Handy–Bessis bounds for a symmetric top in the potential −cos θ, with M = 2 and K = −1

A symmetric top, whose axis is at an angle θ to a field, has H = J² + V with V = −cos θ. Energies are in units of the rotational constant B, and leave out the constant (A − B)K². The angular momentum is M = 2 about the field and K = −1 about the axis, and J is not truncated. Bound the lowest level of this sector, E₀.

Bounds, including derived ones, are rounded outwards (lower ones down, upper ones up). Widths come from the printed numbers.

Let z = cos θ, with a prime for d/dz. The lowest state has no node, so μₜ = ∫zᵗ Gψ dz, with G = (1 − z)^(3/2) (1 + z)^(1/2), are the moments of a positive measure. For a test function Gh, (H − E)Gh = GR with
  R = (z² − 1)h″ + (6z + 2)h′ + (−z + 6 − E)h.
At E = E₀, ∫GRψ dz = 0. Taking h = zᵗ gives
  −μₜ₊₁ + [(t + 2)(t + 3) − E]μₜ + 2tμₜ₋₁ − t(t − 1)μₜ₋₂ = 0
With μ₀ = 1, in terms of E alone,
  μ₁ = 6 − E
  μ₂ = 74 − 18E + E²
  μ₃ = 1502 − 438E + 38E² − E³
  μ₄ = 45468 − 14744E + 1584E² − 68E³ + E⁴
  μ₅ = 1920784 − 668004E + 81564E² − 4448E³ + 110E⁴ − E⁵

Their Hankel matrix must be positive, also when weighted by 1 − z². For instance,
  μ₂ − μ₁² = 38 − 6E ≥ 0
  μ₂μ₄ − μ₃² = 1108628 − 593728E + 122080E² − 11996E³ + 562E⁴ − 10E⁵ ≥ 0
Where that fails, some h has R > 0, which the integral above forbids at E₀. At E = 6.309,
  h = z³ + 200z² + 2700z + 16000
  h′ = 3z² + 400z + 2700
  h″ = 6z + 400
  R = −z⁴ − 176.309z³ + 44.2z² + 159.7z + 56
R is positive for −1 < z < 1, with minimum 9.0 at z ≈ −0.473. As h > 0 too, the local energy E + R/h exceeds E, and E₀ > 6.309 (Barta).
At E = 6.315,
  h = −z³ − 200z² − 2800z − 16600
  h′ = −3z² − 400z − 2800
  h″ = −6z − 400
  R = z⁴ + 176.315z³ + 57z² − 112z + 29
R is positive for −1 < z < 1, with minimum 4.3 at z ≈ 0.364. Here h < 0, so the local energy E + R/h is below E, and E₀ < 6.315.
The table has the best bounds found as more moments are used, each with an exactly checked h. Diagonalization guides the search for E. The interval's width is relative to the first excitation energy in this sector, E₁ − E₀ ≈ 5.85.

moments up to | matrix size | E₀ | width | seconds
z² | 2 | [6.17, 6.334] | 0.028 | 0.02
z⁴ | 3 | [6.311554, 6.311610] | 9.6×10⁻⁶ | 0.02
z⁶ | 4 | [6.31159732, 6.31159734] | 3.4×10⁻⁹ | 0.03

With moments up to z²: without the matrix weighted by 1 − z², only E₀ ≤ 6.334 is found.

Perturbation theory about the free top multiplies its lowest state by 1 + h₁ + h₂ + …, with
  h₁ = (1/6)z
  h₂ = (z + 9z²)/756
Its partial sums, of the terms as rounded, compare with the best bounds on E₀ as follows.

order | energy term | sum | (sum − nearer bound)/(E₁ − E₀)
0 and 1 | 19/3 ≈ 6.333333333 | 6.333333333 | 0.0037
2 | −4/189 ≈ −0.021164021 | 6.312169312 | 9.8×10⁻⁵
3 | −1/1701 ≈ −0.000587889 | 6.311581423 | −2.7×10⁻⁶
4 | 10/750141 ≈ 0.000013331 | 6.311594754 | −4.4×10⁻⁷
5 | 17/6751269 ≈ 0.000002518 | 6.311597272 | −8.2×10⁻⁹
6 | ≈ 0.000000069 | 6.311597341 | 1.7×10⁻¹⁰

Let E* be the lowest level for M = 3. With test functions (1 − z)² (1 + z) h,
  R = (z² − 1)h″ + (8z + 2)h′ + (−z + 12 − E)h
  −μₜ₊₁ + [(t + 3)(t + 4) − E]μₜ + 2tμₜ₋₁ − t(t − 1)μₜ₋₂ = 0
  μ₁ = 12 − E
  μ₂ = 242 − 32E + E²
  μ₃ = 7306 − 1206E + 62E² − E³
At E = 12.234,
  h = z³ + 300z² + 5200z + 41400
  h′ = 3z² + 600z + 5200
  h″ = 6z + 600
  R = −z⁴ − 270.234z³ + 135.8z² + 177.2z + 112.4
R is positive for −1 < z < 1, with minimum 78 at z ≈ −0.329. Also h > 0, so E* > 12.234.
At E = 12.24,
  h = −z³ − 400z² − 7300z − 58000
  h′ = −3z² − 800z − 7300
  h″ = −6z − 800
  R = z⁴ + 370.24z³ + 190z² − 242z + 120
R is positive for −1 < z < 1, with minimum 74 at z ≈ 0.326. Here h < 0, so the local energy E + R/h is below E, and E* < 12.24.
Moments up to z⁶ put E* in [12.23682183, 12.23682184], and E* − E₀ in [5.92522449, 5.92522452].